A moment bootstrap for the two-orbital Kanamori model on the chain at n = 2

Spin-½ electrons move on an infinite one-dimensional lattice. Each site i also has a second orbital, labelled i′. The bonds are j–(j+1). Each site has two bonds.

  H = Σ_bonds [−t T_ij − t′ T_i′j′] + Σ_sites [(U/2) q_i² + (U₂/2) q_i′² + U′ q_i q_i′ − J_H(2 S_i·S_i′ + (1/2) q_i q_i′ − P_ii′)],

with T_ij = Σ_σ (c†_iσ c_jσ + h.c.), q_i = n_i − 1, S_i the spin at i and P_ij = c†_i↑ c†_i↓ c_j↓ c_j↑ + h.c. Here t = 1, t′ = 0.2, U = 2, U₂ = 2, U′ = 1 and J_H = 0.5. There are n = 2 electrons per site, and e is the ground-state energy per site. Which families of operators raise the lower bound on e most?

Bounds on e are rounded outwards (lower ones down, upper ones up). Gaps and percentages come from the rounded bounds.

For any operators O_a, the matrix ⟨O_a† O_b⟩ is positive semidefinite. The expectation values (moments) of a ground state averaged over the symmetries of H, particle–hole included, obey this. So the least energy of all symmetric moments that do, and that have the given density, is a lower bound, which a sum of squares certifies. The equations of motion
  [c_1↑, H] = −[c_0↑ + c_2↑] + 2(n_1↓ − ½) c_1↑ + 0.75 q_1′ c_1↑ − 0.5(S_1′·σ c_1)↑ + 0.5 c†_1↓ c_1′↓ c_1′↑,
  [c_1′↑, H] = −0.2 [c_0′↑ + c_2′↑] + 2(n_1′↓ − ½) c_1′↑ + 0.75 q_1 c_1′↑ − 0.5(S_1·σ c_1′)↑ + 0.5 c†_1′↓ c_1↓ c_1↑
suggest which O to try, with σ the Pauli matrices.

Positive density matrices on single bonds, kept throughout, give e ≥ −1.7572. At that optimum the amplitudes g = ⟨c†_i↑ c_j↑⟩ around the unprimed orbital of a site have Σg² = 2 × 0.472² ≈ 0.446, above Pauli's limit ⟨n↑⟩(1 − ⟨n↑⟩) = 0.500 × 0.500 ≈ 0.250. Operators are taken from windows: those of radius 0 to 2, counted in bonds, around the sites 0 1 hold 2, 4 and 6 sites. Taking as O every c_i and c†_i in the largest window gives −1.4933. That optimum has Σg² = 2 × 0.333² ≈ 0.222. The orbital is empty, spin up, spin down or doubly occupied with probabilities 0.077, 0.423, 0.423 and 0.077, for which Cauchy–Schwarz allows 0.423(√0.077 + √0.077)² ≈ 0.130, so no state has these moments. Adding all on-site c†cc gives −1.0995. With windows of radius 0, 1 and 2 this bound is −1.7572, −1.1574 and −1.0995.

Upper bounds come from trial states. Uncorrelated sites, filled at random so as to minimize just the on-site terms, have energy −0.25. A Hartree–Fock state in a doubled cell (local spins up to 0.49 per orbital, hardly any net spin) gives e ≤ −0.9394. Matrix-product states of bond dimension 16, 40 and 100 give e ≤ −0.9760, −0.9932 and −0.9961. A gap is the distance from a lower bound to −0.9961, relative to the energy −0.25 + 0.9961 = 0.7461 gained over the uncorrelated sites.

Each round now tries every remaining family and keeps the best. One-site operators fill the window of radius 1, and the others that of radius 0, which has 1 bond. Here a pair i, j is a bond; b_iσ = (2n_i,−σ − 1)c_iσ. Adjoints and all spin components are included, and an index may be primed. A ground state also has ⟨[H, O]⟩ = 0, which is tried for number-conserving O of low degree whose equation needs no new moments. Each entry is the rise of the rounded lower bound, in percent of the distance 0.1034 from −1.0995 to the upper bound, and 0 stands for anything under 0.05.
family | new moments at first | round 1 | round 2 | round 3 | round 4 | round 5 | round 6
{n_i, n_i², S_i S_i′, c†_i c_i′, S_i, c†_i c_j} | 60 | 0 | 2.3 | 0.1 | 0.1 | 0 | 0
{c_i c_i, c_i c_j} | 14 | 0 | 0 | 0 | 0 | 0 | 0
q_i c_j | 78 | 0.4 | 1.2 | 1.5 | 2.6 | kept | kept
S_i c_j | 94 | 7.5 | 11.7 | kept | kept | kept | kept
c†_i c_j c_j | 78 | 0.6 | 0.9 | 1.5 | kept | kept | kept
S_i S_j | 0 | 0 | 0 | 0 | 0 | 0 | 0
{c†_i b_j, b†_i b_j} | 0 | 0 | 0 | 0 | 0 | 0 | 0
S_i b_j | 94 | 8.5 | kept | kept | kept | kept | kept
q_i b_j | 78 | 0.3 | 1.7 | 0.2 | 0.5 | 0.7 | kept
⟨[H, O]⟩ = 0 | 0 | 0 | 0 | 0 | 0.1 | 0.5 | 0.4
Once S_i b_j is in, the gain from {n_i, n_i², S_i S_i′, c†_i c_i′, S_i, c†_i c_j} grows from 0% to 2.3%. Most of what {n_i, n_i², S_i S_i′, c†_i c_i′, S_i, c†_i c_j} offered in round 2 is also supplied by S_i c_j. Most of what q_i b_j offered in round 2 is also supplied by S_i c_j.

In the ladder each row adds to those above it. The last columns are some uncertified means at one optimum. Sums and limits use their unrounded values.
added | moments | largest matrix | seconds for this solve alone | lower bound | gap | q_i² | q_i′² | S_i·S_i′ | T_ij | T_i′j′ | Σg² | its Cauchy–Schwarz limit
bonds only | 282 | 36 | 0.1 | −1.7572 | 102% | 0.367 | 0.114 | 0.081 | 1.890 | 1.243 | 0.446 | 0.232
c_i | 288 | 36 | 0.2 | −1.4933 | 67% | 0.154 | 0.091 | 0.178 | 1.333 | 1.060 | 0.222 | 0.130
on-site c†cc | 398 | 60 | 0.3 | −1.0995 | 14% | 0.280 | 0.061 | 0.132 | 1.160 | 0.653 | 0.168 | 0.202
S_i b_j | 492 | 68 | 0.4 | −1.0907 | 13% | 0.289 | 0.067 | 0.131 | 1.163 | 0.646 | 0.169 | 0.206
S_i c_j | 586 | 76 | 0.5 | −1.0786 | 11% | 0.297 | 0.064 | 0.131 | 1.166 | 0.606 | 0.170 | 0.209
c†_i c_j c_j | 664 | 84 | 0.6 | −1.0771 | 11% | 0.299 | 0.062 | 0.131 | 1.167 | 0.598 | 0.170 | 0.209
q_i c_j | 742 | 92 | 0.7 | −1.0744 | 10% | 0.300 | 0.060 | 0.131 | 1.168 | 0.588 | 0.170 | 0.210
q_i b_j | 820 | 100 | 0.9 | −1.0737 | 10% | 0.301 | 0.060 | 0.131 | 1.168 | 0.584 | 0.171 | 0.210
⟨[H, O]⟩ = 0 | 820 | 100 | 1 | −1.0733 | 10% | 0.302 | 0.056 | 0.134 | 1.168 | 0.561 | 0.171 | 0.211
all the others at once | 962 | 100 | 1 | −1.0729 | 10% | 0.303 | 0.053 | 0.134 | 1.168 | 0.552 | 0.171 | 0.211
A spin with two neighbours has Σ_j S_i·S_j ≥ −1. In the row 'S_i b_j', the unprimed orbital of a site holds a spin with probability 0.710, which allows −0.710, yet the sum is −0.778. The later rows respect this to 0.01 on that orbital.

From the bound −1.0733 after round 6, leaving out on-site c†cc costs 0.2122; c_i costs 0.2034; S_i c_j costs 0.0124; S_i b_j costs 0.0097; q_i c_j costs 0.0032; c†_i c_j c_j costs 0.0026; q_i b_j costs 0.0006; ⟨[H, O]⟩ = 0 costs 0.0004.

The gap 0.0768 of the best bound splits among the terms of H by the difference of their uncertified means:
term | coefficient per site | mean in the bound | in the best trial state | part of the gap
q_i² | 1 | 0.3028 | 0.2941 | −0.0087
q_i′² | 1 | 0.0532 | 0.0427 | −0.0105
q_i q_i′ | 0.75 | −0.0155 | −0.0058 | 0.0073
S_i·S_i′ | −1 | 0.1335 | 0.1382 | −0.0047
P_ii′ | 0.5 | −0.0102 | −0.0033 | 0.0035
T_ij | −1 | 1.1683 | 1.0978 | 0.0705
T_i′j′ | −0.2 | 0.5516 | 0.4544 | 0.0194

Result: −1.0729 ≤ e ≤ −0.9961, a gap of 10%. The best mean-field energy found, −0.9394, is too high by 0.0567 to 0.1335.